Weighted Anderson clusters for the spin-1 Heisenberg dimerized J₁–J₂ chain

Each cell n ∈ ℤ has spins aₙ and bₙ of length 1 (ħ = 1), and

H = Σₙ [aₙ·bₙ + 0.75 bₙ·aₙ₊₁ − 1.5 (aₙ·aₙ₊₁ + bₙ·bₙ₊₁)].

Bound the ground-state energy per cell, e, by sharing each coupling among its copies in a finite cluster, equally and then optimally.

Gaps and percentage ranges come from the printed, rounded bounds, and the ranges are rounded outwards (lower ends down, upper ends up).

If the translates of K add up to H, then e is at least K's lowest level. All bounds are verified and rounded outwards. On the consecutive sites a₁, b₁, a₂, b₂, a₃, b₃ (written a₁…b₃), equal shares give

K = (1/3) (a₁·b₁ + a₂·b₂ + a₃·b₃) + (3/8) (b₁·a₂ + b₂·a₃) − (3/4) (a₁·a₂ + a₂·a₃ + b₁·b₂ + b₂·b₃).

The lowest sectors of K begin at −5.423 for total spin 0 (15 multiplets), −5.245 for 1 (36), −4.875 for 2 (40) and −4.296 for 3 (29). So e ≥ −5.423.

The lowest multiplet has ⟨a₁·b₁⟩ = −1.49, ⟨a₂·b₂⟩ = −1.36 and ⟨a₃·b₃⟩ = −1.49; ⟨a₁·a₂⟩ = 0.994 and ⟨a₂·a₃⟩ = 0.970; ⟨b₁·b₂⟩ = 0.970 and ⟨b₂·b₃⟩ = 0.994. To first order, moving part of a positive coupling to a copy with a higher mean, or of a negative coupling to a copy with a lower mean, raises the level, though the joint optimum need not follow this for every copy. Optimizing and rounding gives

K = −0.2 a₁·b₁ + 0.8 a₂·b₂ + 0.4 a₃·b₃ + 0.75 b₂·a₃ − a₁·a₂ − 0.5 a₂·a₃ − 0.8 b₁·b₂ − 0.7 b₂·b₃.

The lowest sectors of K begin at −5.393 for total spin 0, −5.375 for 1, −5.284 for 2 and −4.979 for 3. So e ≥ −5.393.

Matrix-product states of bond dimension χ give e ≤ −5.025 (χ = 2), −5.119 (χ = 4), −5.151 (χ = 8), −5.157 (χ = 16) and −5.159 (χ = 32 to 48). For 8 of the 12 clusters tried, picked by their results, the table has the lower bound with equal shares, that level's total spin, and the bound with optimized shares. A gap is the distance to −5.159 as a fraction of |e| ≈ 5.159.

cluster | spins | states | equal shares | total spin | gap | optimized | gap | time
a₁…b₂ | 4 | 81 | −5.629 | 0 | 9.1% | −5.629 | 9.1% | 0.01 s
a₁…a₃ | 5 | 243 | −5.398 | 1 | 4.6% | −5.393 | 4.5% | 0.03 s
b₁…a₄ | 6 | 729 | −5.418 | 0 | 5.0% | −5.393 | 4.5% | 0.1 s
a₁…a₄ | 7 | 2187 | −5.320 | 1 | 3.1% | −5.296 | 2.7% | 0.2 s
a₁…b₄ | 8 | 6561 | −5.341 | 0 | 3.5% | −5.296 | 2.7% | 2 s
b₁…a₅ | 8 | 6561 | −5.335 | 0 | 3.4% | −5.296 | 2.7% | 2 s
a₁…a₅ | 9 | 19683 | −5.281 | 1 | 2.4% | −5.248 | 1.7% | 3 s
b₁…b₅ | 9 | 19683 | −5.281 | 1 | 2.4% | −5.248 | 1.7% | 4 s

So −5.248 ≤ e ≤ −5.159. The lower bound comes from the row b₁…b₅, whose shares are listed below. On a₁…a₄ optimizing gains 0.024. With the rest kept equal, reweighting aₙ·bₙ alone recovers 51% of the unrounded gain; bₙ·aₙ₊₁ alone, 34%; aₙ·aₙ₊₁ and bₙ·bₙ₊₁ alone, 21% (separate gains need not add up).

On b₁…b₅, the rounded shares below, listed from left to right, prove e ≥ −5.248. At the optimum, some state of the lowest level gives all copies of a term one mean. The means are uncertified.

term | copies' means at equal shares | new shares | common mean at the optimum | trial state
aₙ·bₙ | −1.37, −1.33, −1.35, −1.49 | 0.18, 0.38, 0.4, 0.04 | −1.363 | −1.339
bₙ·aₙ₊₁ | −1.41, −1.29, −1.27, −1.31 | 0.02, 0.33, 0.28, 0.12 | −1.297 | −1.269
aₙ·aₙ₊₁ | 0.96, 0.96, 0.96 | −0.31, −0.88, −0.31 | 0.971 | 0.956
bₙ·bₙ₊₁ | 0.99, 0.96, 0.96, 0.99 | −0.39, −0.37, −0.36, −0.38 | 0.971 | 0.956

The classical energy is −4.75, so fluctuations deepen it by 8.6 to 10.5%. Linear spin-wave theory gives −5.1201, above [−5.248, −5.159].

With coupling J on aₙ·aₙ₊₁ and bₙ·bₙ₊₁, the cluster a₁…b₃ has these rounded best shares. The upper bounds use χ ≤ 16.

J | equal-share bound | shares of aₙ·bₙ | bₙ·aₙ₊₁ | aₙ·aₙ₊₁ | bₙ·bₙ₊₁ | e ≥ | e ≤
−0.375 | −3.247 | 0.1, 0.8, 0.1 | 0.375, 0.375 | −0.2, −0.175 | −0.2, −0.175 | −3.210 | −3.076
−0.75 | −3.962 | 0.125, 0.75, 0.125 | 0.375, 0.375 | −0.375, −0.375 | −0.375, −0.375 | −3.925 | −3.747
−2.25 | −6.903 | −0.25, 0.75, 0.5 | 0, 0.75 | −1.25, −1 | −1.25, −1 | −6.878 | −6.605
−3 | −8.390 | 0.5, 0.75, −0.25 | 0.75, 0 | −1.5, −1.5 | −1.5, −1.5 | −8.369 | −8.069